Size consistency of a 2-RDM bound: 3 electrons in 3 orbitals of the aminoxyl radical with its N–H4 bond stretched to 1.65 Å, far from one O–O σ bond and one lone pair of methyl hydroperoxide with its C–O2–O3 angle at 80°

A. The aminoxyl radical (H₂NO, SMILES N[O]), with its N–H4 bond stretched from 1.02 to 1.65 Å. Bond lengths in Å: N–O 1.28; N–H3 1.02. We keep 3 electrons in 3 localized ROHF/cc-pVDZ orbitals of the doublet, and freeze the other 14. Filled in the mean field: 1 = σ(N–H3). Half filled: 2 = π*(N–O). Empty: 3 = σ*(N–H3).

B. Methyl hydroperoxide (CH₄O₂, SMILES COO, with its heavy atoms numbered from the left), with its C–O2–O3 angle set to 80°. Bond lengths in Å: O2–O3 1.43. We keep 4 electrons in 3 atom-centred combinations of RHF/cc-pVDZ orbitals, and freeze the other 22. They are 4 = sp(O2→O3), 5 = sp(O3→O2), 6 = p(O2).

H = Σ h_pq E_pq + ½ Σ (pq|rs)(E_pq E_rs − δ_qr E_ps), where E_pq = a_p†a_q + b_p†b_q, and a and b annihilate up and down electrons. Our bounds are for this finite model, defined by these rounded integrals, with h_pq = h_qp, (pq|rs) = (qp|rs) = (rs|pq) and all others zero. All energies are in millihartree.
h11 = −2090, h22 = −1201, h33 = −991, h44 = −2658, h55 = −2031, h66 = −2428, h12 = 19, h13 = −151, h23 = −5, h45 = −375
(11|11) = 770, (11|22) = 397, (11|33) = 664, (22|22) = 610, (22|33) = 360, (33|33) = 653, (44|44) = 934, (44|55) = 487, (44|66) = 756, (55|55) = 928, (55|66) = 391, (66|66) = 790
(12|12) = 30, (13|13) = 150, (23|23) = 12, (45|45) = 14, (46|46) = 53, (56|56) = 2
(11|12) = −49, (11|13) = 86, (11|23) = 1, (22|12) = 30, (22|13) = 68, (22|23) = −17, (33|12) = −35, (33|13) = 19, (33|23) = 9, (44|45) = 9, (55|45) = 12, (66|45) = −4
(12|13) = −4, (12|23) = 8, (13|23) = −15, (46|56) = 1

A and B are so far apart that they don't interact, but we treat them as one system, with one electron removed, so N = 6. Does the error of a lower bound add over the two, and how cheaply can we bound the energy E of the lowest singlet to within 0.3, using no density matrix that covers a whole molecule? The variational 2-RDM (two-electron reduced density matrix) lower bound, or bootstrap, is a semidefinite program. Its unknowns are the one- and two-body moments (expectation values), and it minimizes ⟨H⟩ under conditions that the true state meets. The moments that it finds, the minimizer, need not be those of any state. They can be taken real, and averaged over spin rotations, the changes of orbitals' signs that leave H unchanged and a common phase of A's orbitals. We start with the sum rules ⟨N⟩ = 6, ⟨E_pq N⟩ = 6⟨E_pq⟩ and ⟨S²⟩ = 0, and with ⟨O†O⟩ ≥ 0 for every O that removes two electrons (the P condition), adds two (Q) or moves one (G). At each step we try further conditions, going on to larger ones, up to a limit, if none gains much. We shortlist them by their results, and from that list keep the cheapest that meets the target, or else the cheapest that gains at least half as much as the best.

For orbital 1, say, α1 = a1†a1, β1 = b1†b1, n1 = E11, m1 = 2 − n1, q1 = n1 − 1, S1 is its spin, and z1, s1 and d1 project on zero, single and double occupation. A configuration lists the number of electrons in each orbital. The upper bound comes from a trial state, here the lowest singlet eigenvector, at −10003.821. Its main configurations, with their weights rounded down, are 200112 63.0%, 200022 19.5%, 200202 15.7%, 110112 0.37%, 101112 0.30%, 002112 0.26%. Numbers are computed in floating point unless they are called proved. Proved bounds are rounded outwards. Unproved energies and gains can be off by 1 in their last digit, as we round them so that they add up. Working uses the printed numbers, an expectation value given without working uses the unrounded moments, and a 0 may be a small number rounded.

The best way to share the electrons is A with 2 electrons and spin 0, at −3430.0205, and B with 4 electrons and spin 0, at −6573.8001. On each alone, P, Q and G leave gaps of 0.000 and 0.000, which add up to 0.000. H has no terms that link A and B, so equally good minimizers can differ in the moments that do, and a difference or violation there may cost no energy.

Step 1. P, Q and G give −10018.353, which leaves a gap of 14.532. We show a few of the moments, rounded, in units of 10⁻³. We mostly pick ones that differ a lot from the trial state's, or that a test below depends on.
moment | meaning | trial state | minimizer
m6 | holes in p(O2) of B | 1 | 256
m1m6 | holes in σ(N–H3) of A times holes in p(O2) of B | 0 | 80
m1n2 | holes in σ(N–H3) of A times electrons in π*(N–O) of A | 8 | 85
m1n3 | holes in σ(N–H3) of A times electrons in σ*(N–H3) of A | 21 | 53
q4m6 | excess electrons in sp(O2→O3) of B times holes in p(O2) of B | 1 | 71
S2·S6 | spin correlation of π*(N–O) of A and p(O2) of B | 0 | −183
E31² | a pair from σ(N–H3) of A to σ*(N–H3) of A | −127 | −222
Against the trial state, the minimizer changes the terms of H that move no electrons by −18.75. Among the others, it saves most on moving a pair from σ(N–H3) of A to σ*(N–H3) of A (−14.30).

From the trial state to the minimizer, A's mean number of electrons goes 2.0000 → 2.2449, its variance 0.0000 → 0.0746 and its squared spin 0.0000 → 0.1887. A's energy changes by −113.2046, and B's by +98.6724.

At each step we separately build a bound on each molecule's own energy, and may reserve a numbered test for one of them, even if other kinds of test promise more. To find the other numbered tests, we scan thousands of simple inequalities at the minimizer, and pick a few that it breaks, favouring short ones with a large estimated gain.

(1) An orbital that is empty or doubly occupied acts as a spin ½ (Anderson's pseudospin), which adding a pair flips. W = ¼[(n1 − 1)(n6 − 1) + (E16² + E61²)] is a product of the pseudospins of σ(N–H3) of A and p(O2) of B. It is ¼ or −¾ if neither is singly occupied, and otherwise 0. So W ≤ ¼(1 − s6).
⟨¼(1 − s6) − W⟩ = ⟨¼ m1 + ½ z6 − ¼ m1m6 − ½ E61²⟩ = ¼(48) + ½(1) − ¼(80) − ½(0) = −7.5, which is impossible. The trial state gives 5.2. Mixing in 7.5/12.7 ≈ 59% of the trial state would repair it, so alone it can close at most that much of the gap.

(2) X = n2 + n3 − m1, the electrons in molecule A less 2, takes integer values, so X² ≥ X.
⟨X⟩ = ⟨n2 + n3 − m1⟩ = 265 + 28 − 48 = 245
⟨X²⟩ = ⟨m1 + n2 + n3 + 2 z1 + 2 d2 + 2 d3 − 2 m1n2 − 2 m1n3 + 2 n2n3⟩ = 48 + 265 + 28 + 2(20) + 2(2) + 2(13) − 2(85) − 2(53) + 2(1) = 137
⟨½X(X − 1)⟩ = ½(137) − ½(245) = −54, which is impossible. The trial state gives 0.

(3) Let F be the part of H on molecule B.
Diagonalizing it for each number of electrons and spin that can occur there, and rounding down to eighths, shows that F is at least: (0, 0) 0, (1, ½) −2833.375, (2, 0) −4876.625, (2, 1) −4637.5, (3, ½) −6077.875, (3, 3/2) −5552, (4, 0) −6573.875, (4, 1) −6285.25, (5, ½) −6214.25, (6, 0) −5184.
With X = n4 + n5 + n6 − 4, it follows that F ≥ L = −6573.875 − 496 X. This is a subsystem constraint.
As plain numbers, the minimizer has ⟨F⟩ = −6475.13 and ⟨X⟩ = −0.2449, so ⟨F − L⟩ = −6475.13 + 6573.875 + 496(−0.2449) ≈ −22.73, which is impossible. The trial state gives 0.07.

Erdahl's T1 condition is ⟨O†O + OO†⟩ ≥ 0 for any sum O of products of three annihilators. The three-body terms cancel. T2 is like T1, but for products of a creator followed by two annihilators. Braces limit O to some orbitals. Three sets in braces give the orbitals for each of O's three factors. Doublet or quartet limits O to that spin. We can ask that a few orbitals have a positive reduced density matrix, with only the electron numbers and spins that the other orbitals can complete. Its higher moments are new unknowns, shared with any other condition on those orbitals.
A condition's cost is its number of Lagrange multipliers: one for an equation or inequality, and r(r + 1)/2 for each spin block with r rows, which makes 2034 for P, Q and G. Its least eigenvalue is that of its matrix at the current minimizer, in the moments' units, with a row for each distinct product of operators. Its gain is the rise in the bound when we add it and solve again. A density matrix has a row for each allowed state. Higher moments are chosen to make the least eigenvalue as large as possible, even where kept conditions share them.
We usually include T1 or T2 on one whole molecule, drawn at random. To search for good orbitals for another condition, we estimate the gains of many choices, solve with up to three of the most promising, and list the best. Other candidates may just take the orbitals of a numbered test. In all we solve with 11 conditions, and list 9.
condition | cost | least eigenvalue | gain
(2) alone | 1 | – | 13.969
(1) alone | 1 | – | 1.849
(3) alone | 1 | – | 13.398
T1 on {2}{1,3}{2,3} | 16 | −17 | 13.603
(2) for every choice of orbitals | 20 | – | 13.969
T2 on {6}†{1,3}{2,3} | 34 | −16 | 9.000
T1 on {1,2,3} | 37 | −18 | 13.870
quartet T2 on {6}†{1,3,4,5}{2,3,4,5} | 55 | −16 | 8.304
density matrix of {2,4,5} | 105 | −1.4 | 7.410
We keep (2) alone, and the gap falls to 0.563.

Step 2. The unit is now 10⁻⁵.
moment | meaning | trial state | minimizer
s5 | sp(O3→O2) of B singly occupied | 64003 | 64087
n2n3 | electrons in π*(N–O) of A times electrons in σ*(N–H3) of A | 7 | 1387
q5m6 | excess electrons in sp(O3→O2) of B times holes in p(O2) of B | 114 | −328
S2·S6 | spin correlation of π*(N–O) of A and p(O2) of B | 0 | −805
E31² | a pair from σ(N–H3) of A to σ*(N–H3) of A | −12668 | −13060

A's mean number of electrons goes 2.0000 → 2.0125, its variance 0.0000 → 0.0123 and its squared spin 0.0000 → 0.0097. A's energy changes by −6.010, and B's by +5.447.

(4) X = α4 + α5 + β5 − 1 takes integer values, so X(X − 1) ≥ 0.
⟨½X(X − 1)⟩ = ⟨1 − α4 − α5 − β5 + α4α5 + α4β5 + α5β5⟩ = 100000 − 48030 − 51989 − 51989 + 19 + 32030 + 19945 = −14, which is impossible. The trial state gives 57.

(5) W = ¼[(n2 − 1)(n3 − 1) + (E23² + E32²)] is a product of the pseudospins of π*(N–O) of A and σ*(N–H3) of A. It is ¼ or −¾ if neither is singly occupied, and otherwise 0. So W ≤ ¼(1 − s2).
⟨¼(1 − s2) − W⟩ = ⟨¼ n3 + ½ d2 − ¼ n2n3 − ½ E32²⟩ = ¼(1392) + ½(62) − ¼(1387) − ½(282) ≈ −109, which is impossible. The trial state gives 210.

(6) Let F be the part of H on molecule B.
Diagonalizing it for each number of electrons and spin that can occur there shows that F is at least: (0, 0) 0, (1, ½) −2833.375, (2, 0) −4876.625, (2, 1) −4637.5, (3, ½) −6077.875, (3, 3/2) −5552, (4, 0) −6573.875, (4, 1) −6285.25, (5, ½) −6214.25, (6, 0) −5184.
With X = n4 + n5 + n6 − 4 and T = S4 + S5 + S6, it follows that F ≥ L = −6574.25 − 68 X + 320 X² + 144 T².
As plain numbers, the minimizer has ⟨F⟩ = −6568.353, ⟨X⟩ = −0.01247, ⟨X²⟩ = 0.01247 and ⟨T²⟩ = 0.00966, so ⟨F − L⟩ = −6568.353 + 6574.25 + 68(−0.01247) − 320(0.01247) − 144(0.00966) ≈ −0.332, which is impossible. The trial state gives 0.45. So alone it can close at most 0.332/0.782 ≈ 42% of the gap.

A triangle inequality says that the probabilities of an occupation pattern on three spin orbitals and of its opposite have a nonnegative sum.
We solve with 12 conditions, and list 8.
condition | cost | least eigenvalue | gain
(6) alone | 1 | – | 0.030
density matrix of {2,3} | 15 | −81 | 0.173
density matrix of {4,5} | 15 | −7.0 | 0.063
(4) for every choice of orbitals | 30 | – | 0.014
T1 on {4,5,6} | 37 | −300 | 0.466
quartet T2 on {4,5}†{4,5}{2,3,5,6} | 105 | −236 | 0.281
T1 on {2,4,5,6} | 220 | −300 | 0.466
all triangle inequalities | 440 | −41 | 0.045
We keep T1 on {4,5,6}, and the gap falls to 0.097.

In place of our additions, the density matrices of {1,2,3} and {4,5,6} would treat each molecule exactly, cost 210 and leave 0.000. Since H conserves A's number of electrons, we could also fix it with further sum rules, and take the least of the bounds for all possible numbers. For those nearest the trial state's, P, Q and G alone then give −8324.889 for 1, −10003.821 for 2 and −9937.115 for 3.

T2′ extends T2 by letting each of its two squares add its own single annihilators, on any of the same orbitals, to O.
Our two additions cost 38, and meet the target. Leaving out each addition in turn would lose 2.192 and 0.466. For comparison, P, Q and G would leave 0.002 with all of T1 at a cost of 2695, or 2.934 with all of T2′ at a cost of 30201.

For the conditions that we kept, the Lagrange multipliers write H as a constant plus terms with nonnegative expectation values (a sum-of-squares certificate, too long to print). Rounding them and the trial state, checking in exact arithmetic and rounding the result outwards proves −10003.918 ≤ E ≤ −10003.820.
Evaluating the certificate in the trial state shows where the remaining gap is, rounded so as to add up: 0.025 in Q and 0.072 in G. The other conditions have under 0.001 each.